Can H₁₀⁹⁺ as a pentagonal prism hold together at any size?

Nuclei 1–5 (charge 1) are at height z = 0.4a, 0.85a from the z axis, at azimuths 0°, 72°, …, 288°; nuclei 6–10 (charge 1) are at height z = −0.4a, 0.85a from the z axis, at azimuths 0°, 72°, …, 288°. They are held fixed. An electron in ℝ³, at distances r₁, …, r₁₀ from them, has H = −½Δ − 1/r₁ − … − 1/r₁₀ in atomic units. Does its ground energy E(a), plus the nuclear repulsion, ever fall below hydrogen's −0.5? If the charges are multiplied by t, below which t* does some size fall under the scaled atom's −0.5t²?

Bounds are rounded outwards (lower ones down, upper ones up), with coefficients of −1/a² rounded up and sizes after "up to" rounded down. The gap comes from the printed bounds.

The point group D₅h makes all 10 sites equivalent. The repulsion is u/a with u = 5/0.8 + 10/0.999 + 10/1.28 + 10/1.62 + 10/1.80, which with exact distances is between 35.7 and 35.8. So H₁₀⁹⁺ can be bound only where B = a(−0.5 − E) exceeds u.

Large a. For any vector field F, ‖∇ψ + Fψ‖² ≥ 0 shows that E is above the least value of W = potential + ½div F − ½F². Take F radial, of size Z(1 − r²/(0.4a)²), within 0.4a of each nucleus Z, and zero elsewhere. There the other charges Z′, at distances xa, attract by at most Φ/a + Gr/a², with Φ = Σ Z′/x and G = Σ Z′/(x(x − 0.4)). So W ≥ −Z²/2 − Φ/a − Gr/a² + (Z²r²/2 − 2Zr)/(0.4a)². Minimizing over r leaves −Z²/2 − Φ/a − (2 + 0.16G/Z)²/(0.32a²). Outside, W is harmonic, and it jumps up on leaving a sphere, so it is no lower. With exact distances and Φ and G rounded up, E is above this:
site 1: Φ = 1/0.8 + 2/0.999 + 2/1.28 + 2/1.62 + 2/1.80 ≈ 7.16 and G = 1/(0.8×0.4) + 2/(0.999×0.599) + 2/(1.28×0.880) + 2/(1.62×1.22) + 2/(1.80×1.40) ≈ 10.05, giving −0.5 − 7.16/a − 40.7/a².

Small a. E rises with a (Lieb–Simon) from the united atom's −50, so B ≤ u up to a = 35.7/49.5 ≥ 0.72. Birman–Schwinger floors carry that on. They keep one shell of Sturmians a site, and overstate the attraction by giving all later shells the next one's strength, 1/2:
E(0.72) ≥ −16.4 covers a ≤ 35.7/15.9, so up to 2.2.
From 2.2 on, the large-a formula gives B ≤ 25.7 ≤ 35.7. So no size of this H₁₀⁹⁺ is bound. It takes one step with one shell (9 ms) and one step with 2 shells (9 ms).

Charges times t, at size a/t, have t² times the energy and t³ times the repulsion, so t* = sup B/u. (Below it the cluster beats one atom and bare nuclei, though it may still break up in other ways.) The floors below use 17 shells. Between rows E rises, and a²E lies above its chord, being a minimum of functions linear in a. That gives a ceiling on B throughout the stretch from the row before. The last column, from Gaussians, is uncertified.
a | E ≥ | B ≤ | B ≤, throughout | B ≈
0.6 | −12.91 | 7.45 | 7.75 | 7.44
1.2 | −7.409 | 8.30 | 8.30 | 8.29
1.8 | −5.228 | 8.52 | 8.52 | 8.51
2.4 | −4.053 | 8.53 | 8.55 | 8.52
3 | −3.317 | 8.46 | 8.53 | 8.45
3.6 | −2.814 | 8.34 | 8.46 | 8.32
4.8 | −2.174 | 8.04 | 8.34 | 8.01
6 | −1.796 | 7.78 | 8.04 | 7.71
7.2 | −1.561 | 7.64 | 7.78 | 7.47
9.6 | −1.320 | 7.88 | 7.89 | 7.25
12 | −1.216 | 8.60 | 8.60 | 7.19
14.4 | −1.169 | 9.64 | 9.64 | 7.17
18 | −1.024 (large-a formula) | 9.44 | 9.66 | 7.17
Beyond 18, the large-a formula gives B ≤ 9.43. At a = 2.4 a Sturmian trial function has E ≤ −4.049, so B reaches 8.51. The ceiling 9.66 comes from 14.4 ≤ a ≤ 18, where B is really about 7.17, so most of the slack there is in the floors. So 8.51/35.8 ≤ t* ≤ 9.66/35.7, or t* is in [0.237, 0.271], a gap of 14% of the lower end.